Energy bounds for the spin-½ Heisenberg chain with bonds from the substitution A → AB, B → BABB

An infinite chain has spins Sₙ of length ½ (ħ = 1). A bond of type A adds Sₙ·Sₙ₊₁ to H, and one of type B adds 0.25 Sₙ·Sₙ₊₁. The letters are those of the infinite word that A → AB, B → BABB generates. Bound the ground-state energy per site, e.

Bounds are rounded outwards (lower ones down, upper ones up). Gaps come from the printed bounds.

The word begins ABBABBBABBABBABBBABBBABB. The letter counts transform by [[1, 1], [1, 3]], with leading eigenvalue 2 + √2, so A and B have frequencies (2 − √2)/2 and √2/2. Counting longer words in the substituted ones gives theirs likewise. Share each term equally among the windows of three spins that hold it. H is the sum of the windows' operators, so e is at least the mean of their lowest levels.

bonds | frequency | operator | lowest level
AB | (2 − √2)/2 | 0.5 S₁·S₂ + 0.125 S₂·S₃ | −(5 + 2√13)/32 ≈ −0.3816
BA | (2 − √2)/2 | 0.125 S₁·S₂ + 0.5 S₂·S₃ | −(5 + 2√13)/32 ≈ −0.3816
BB | −1 + √2 | 0.125 S₁·S₂ + 0.125 S₂·S₃ | −0.125

So e ≥ −0.2754.

On four spins equal shares give −0.2803. Shares may depend on the word, if they still add up along the chain. These optimized and rounded ones do better:

bonds | frequency | operator | lowest level
ABB | (2 − √2)/2 | 0.3 S₁·S₂ + 0.15 S₂·S₃ | −(9 + 6√3)/80 ≈ −0.2424
BAB | (2 − √2)/2 | 0.1 S₁·S₂ + 0.4 S₂·S₃ + 0.1 S₃·S₄ | −(3 + 2√3)/20 ≈ −0.3232
BBA | (2 − √2)/2 | 0.15 S₂·S₃ + 0.3 S₃·S₄ | −(9 + 6√3)/80 ≈ −0.2424
BBB | (−4 + 3√2)/2 | 0.25 S₂·S₃ | −0.1875

So e ≥ −0.2595.

On five spins equal shares give −0.2678. These optimized and rounded ones do better:

bonds | frequency | operator | lowest level
ABBA | 3 − 2√2 | 0.14 S₁·S₂ + 0.06 S₂·S₃ + 0.08 S₃·S₄ + 0.14 S₄·S₅ | −0.2260
ABBB | (−4 + 3√2)/2 | 0.14 S₁·S₂ + 0.06 S₂·S₃ + 0.12 S₃·S₄ + 0.03 S₄·S₅ | −0.1995
BABB | (2 − √2)/2 | 0.08 S₁·S₂ + 0.36 S₂·S₃ + 0.1 S₃·S₄ + 0.01 S₄·S₅ | −0.2924
BBAB | (2 − √2)/2 | 0.02 S₁·S₂ + 0.08 S₂·S₃ + 0.36 S₃·S₄ + 0.07 S₄·S₅ | −0.2925
BBBA | (−4 + 3√2)/2 | 0.02 S₁·S₂ + 0.1 S₂·S₃ + 0.06 S₃·S₄ + 0.14 S₄·S₅ | −0.1840

So e ≥ −0.2567.

From above, cut the chain into blocks in symmetrized ground states, so that cut bonds average to zero. For example, open blocks have ground energies −0.750 for A, −0.188 for B, −0.948 for ABB, −0.808 for BAB and −0.404 for BBB. Optimized cuts give e ≤ −0.242 for blocks of up to 2 spins, −0.2486 for 4, −0.2499 for 6, −0.2506 for 8, −0.2509 for 10, −0.2512 for 12 and −0.2512 for 14. With up to six, the main blocks are BABBA (30% of the spins), ABBAB (21%) and BBABB (21%). After 5 substitutions A and B become blocks of 232 and 560 spins that tile the chain with the frequencies of A and B. On them, matrix-product states of bond dimension 16 have energies of at most −58.48 and −141.05, so the mean energy over the mean length gives e ≤ −0.25190.

In the optimized lower bounds below, each window may pass to the next any operator on their common spins, which can beat the shares printed above. A gap is the distance to −0.25190, as a fraction of |e| ≈ 0.25190.

spins | words | equal shares | gap | optimized | gap | time
3 | 3 | −0.2754 | 9.3% | −0.2754 | 9.3% | 0.07 s
4 | 4 | −0.2803 | 11% | −0.2595 | 3.0% | 0.1 s
5 | 5 | −0.2678 | 6.3% | −0.2555 | 1.4% | 0.2 s
6 | 6 | −0.2672 | 6.1% | −0.2549 | 1.2% | 0.4 s
7 | 7 | −0.263 | 4.4% | −0.2531 | 0.48% | 0.7 s
8 | 9 | −0.263 | 4.4% | −0.25254 | 0.25% | 3 s

Hence −0.25254 ≤ e ≤ −0.25190. The lower bound comes from the optimized windows of eight spins in this table, by a separate certificate that is not printed.